Confining the equilibrium size of ¹Ag in two electrons on five charges 3/4 (flat bow tie)

Two electrons move in the continuum around fixed point charges: the equilateral triangles X(1)–X(2)–X(3) and X(1)–X(4)–X(5), of side R, point in opposite directions from X(1), in one plane, with X(2) on the same side as X(4). In atomic units Ĥ = h₁ + h₂ + 1/r₁₂ + C/R, with h = −∇²/2 − (3/4)/r_X(1) − (3/4)/r_X(2) − (3/4)/r_X(3) − (3/4)/r_X(4) − (3/4)/r_X(5). Here C/R is the centres' exact repulsion, so C is 6·(9/16)/1 + 2·(9/16)/1.732 + 2·(9/16)/2 ≈ 4.587. The point group is D2h, with X(1) at (0, 0, 0)R and X(2) at (−0.87, 0.50, 0)R and the others placed by symmetry. E(R) is the lowest level in ¹Ag (totally symmetric). Where is its minimum, with the shape held fixed?

Bounds are rounded outwards (lower ones down, upper ones up), C is rounded down in the bound for small R, and each chord's constant term comes from its rounded slope. Gaps and percentages come from the printed numbers, and the gaps are rounded up.

At each size, h is replaced by certified lower bounds on its levels, and 1/r₁₂ by the smaller (Q r₁₂ Q)⁻¹ on a set Q of orbital pairs. That is Bazley's lower bound on E, and it also gives a ρ below the next level. A normalized ψ of K correlated Gaussians gives the upper bound λ, with residual r = (Ĥ − λ)ψ. For a shift c that makes Ĥ + c positive, (Ĥ − E)(Ĥ − ρ)/(Ĥ + c) ≥ 0. This weighted form of Temple's inequality puts E within the gap μ(ρ + c)/(ρ − λ) of λ, for a certified μ ≥ ⟨r|(Ĥ + c)⁻¹|r⟩, rounded up far enough to cover the rounding of λ. An uncertified scan with a small basis locates the well and guides the choice of sizes. At R = 2.49, where ρ = −0.303 and c = 2.108:

K | λ | weighted gap
8 | −0.6914 | 0.00942·1.805/0.3884 ≤ 0.0438
16 | −0.6944 | 0.00265·1.805/0.3914 ≤ 0.0123
32 | −0.69535 | 0.000456·1.805/0.39235 ≤ 0.00210
64 | −0.695504 | 5.84×10⁻⁵·1.805/0.392504 ≤ 0.000269
128 | −0.6955236 | 7.58×10⁻⁶·1.805/0.3925236 ≤ 0.0000349
256 | −0.69552592 | 9.16×10⁻⁷·1.805/0.39252592 ≤ 0.00000422

The well's lowest upper bound is U = −0.69552592, at R = 2.49. Other sizes, each with its own c, can do with fewer Gaussians where they lie well above that:

R | Bazley | ρ | K | λ | weighted gap | best lower bound L | seconds
0.8 | 0.3121 | 1.869 | 8 | 0.3595 | 0.0102·5.536/1.5095 ≤ 0.0375 | 0.3220 | 5.9
1.75 | −0.6569 | 0.063 | 32 | −0.64034 | 0.000377·2.742/0.70334 ≤ 0.00147 | −0.64181 | 7.0
2.3 | −0.7052 | −0.240 | 64 | −0.693312 | 5.64×10⁻⁵·1.916/0.453312 ≤ 0.000239 | −0.693551 | 14
2.445 | −0.7062 | −0.286 | 256 | −0.69542715 | 9.42×10⁻⁷·1.828/0.40942715 ≤ 0.00000421 | −0.69543136 | 130
2.475 | −0.7083 | −0.297 | 256 | −0.69551846 | 9.24×10⁻⁷·1.82/0.39851846 ≤ 0.00000422 | −0.69552268 | 150
2.49 | −0.7091 | −0.303 | 256 | −0.69552592 | 9.16×10⁻⁷·1.805/0.39252592 ≤ 0.00000422 | −0.69553014 | 170
2.499 | −0.7094 | −0.306 | 256 | −0.69551862 | 9.73×10⁻⁷·1.809/0.38951862 ≤ 0.00000452 | −0.69552314 | 140
2.53 | −0.7083 | −0.312 | 256 | −0.69542871 | 9.78×10⁻⁷·1.805/0.38342871 ≤ 0.00000461 | −0.69543332 | 150
2.68 | −0.7056 | −0.347 | 128 | −0.6937504 | 7.63×10⁻⁶·1.752/0.3467504 ≤ 0.0000386 | −0.6937890 | 38
3.4 | −0.6760 | −0.438 | 64 | −0.669926 | 7.92×10⁻⁵·1.623/0.231926 ≤ 0.000555 | −0.670481 | 13
6.5 | −0.5661 | −0.507 | 8 | −0.5562 | 0.0131·1.838/0.0492 ≤ 0.4894 | −0.5661 | 18
14 | −0.5580 | −0.559 | 32 | −0.542 | no bound | −0.5580 | 17
30 | −0.5535 | −0.548 | 32 | −0.530 | no bound | −0.5535 | 15
65 | −0.5584 | −0.556 | 8 | −0.547 | no bound | −0.5584 | 8.3

Scaling lengths by R turns R²Ĥ into a kinetic energy plus R times a fixed potential, so R²E is concave and lies above its chords. Between sizes a and b, R²(E − U) is therefore at least its own chord less |U|(R − a)(b − R). Give each size with L > U the reach w = R√((L − U)/|U|), rounded down. By Cauchy–Schwarz, E stays above U between two sizes whose reaches add up to more than the step between them:

R | L − U | w | w + next w, against the step
0.8 | 1.01752592 | 0.967 | 1.453 > 0.95
1.75 | 0.05371592 | 0.486 | 0.608 > 0.55
2.3 | 0.00197492 | 0.122 | 0.1505 > 0.145
2.445 | 0.00009456 | 0.0285 | 0.03384 > 0.03
2.475 | 0.00000324 | 0.00534 | —
2.49 | −0.00000422 | no reach | —
2.499 | 0.00000278 | 0.00499 | 0.03409 > 0.031
2.53 | 0.00009260 | 0.0291 | 0.1621 > 0.15
2.68 | 0.00173692 | 0.133 | 0.778 > 0.72
3.4 | 0.02504492 | 0.645 | 3.445 > 3.1
6.5 | 0.12942592 | 2.8 | 9.02 > 7.5
14 | 0.13752592 | 6.22 | 19.72 > 16
30 | 0.14202592 | 13.5 | 42.3 > 35
65 | 0.13712592 | 28.8 | —

For small R, uniting the centres and dropping the electrons' repulsion (1s², charge 15/4) gives E ≥ −14.0625 + 4.587/R, which is at least 1.22 up to R = 0.3. Its reach there is 0.497, and 1.464 > 0.5 joins it to R = 0.8. For large R, the lowest level of h is above −0.3275 at R = 65 and never falls on stretching (Lieb and Simon), so from there on E ≥ −0.6550 > U. Over all R, then, E is lowest between R = 2.475 and 2.499 (±0.48%). The chords there, rounded down to R²E ≥ 4.29396411 − 3.45635363R and 4.31584877 − 3.46514265R, keep E above −0.6955334 and −0.6955303, so that minimum is in [−0.6955334, −0.69552592]. The minimum is between 0.13302592 and 0.1330334 below separated centres with one 1s electron on a charge 3/4 and one 1s electron on another charge 3/4 (−9/32 − 9/32 = −0.5625), a depth known to ±0.0028%. Other ways of breaking up, or of changing shape, may lie lower. Bazley's bounds alone first exceed U at R = 1.75 and 3.4, going outwards.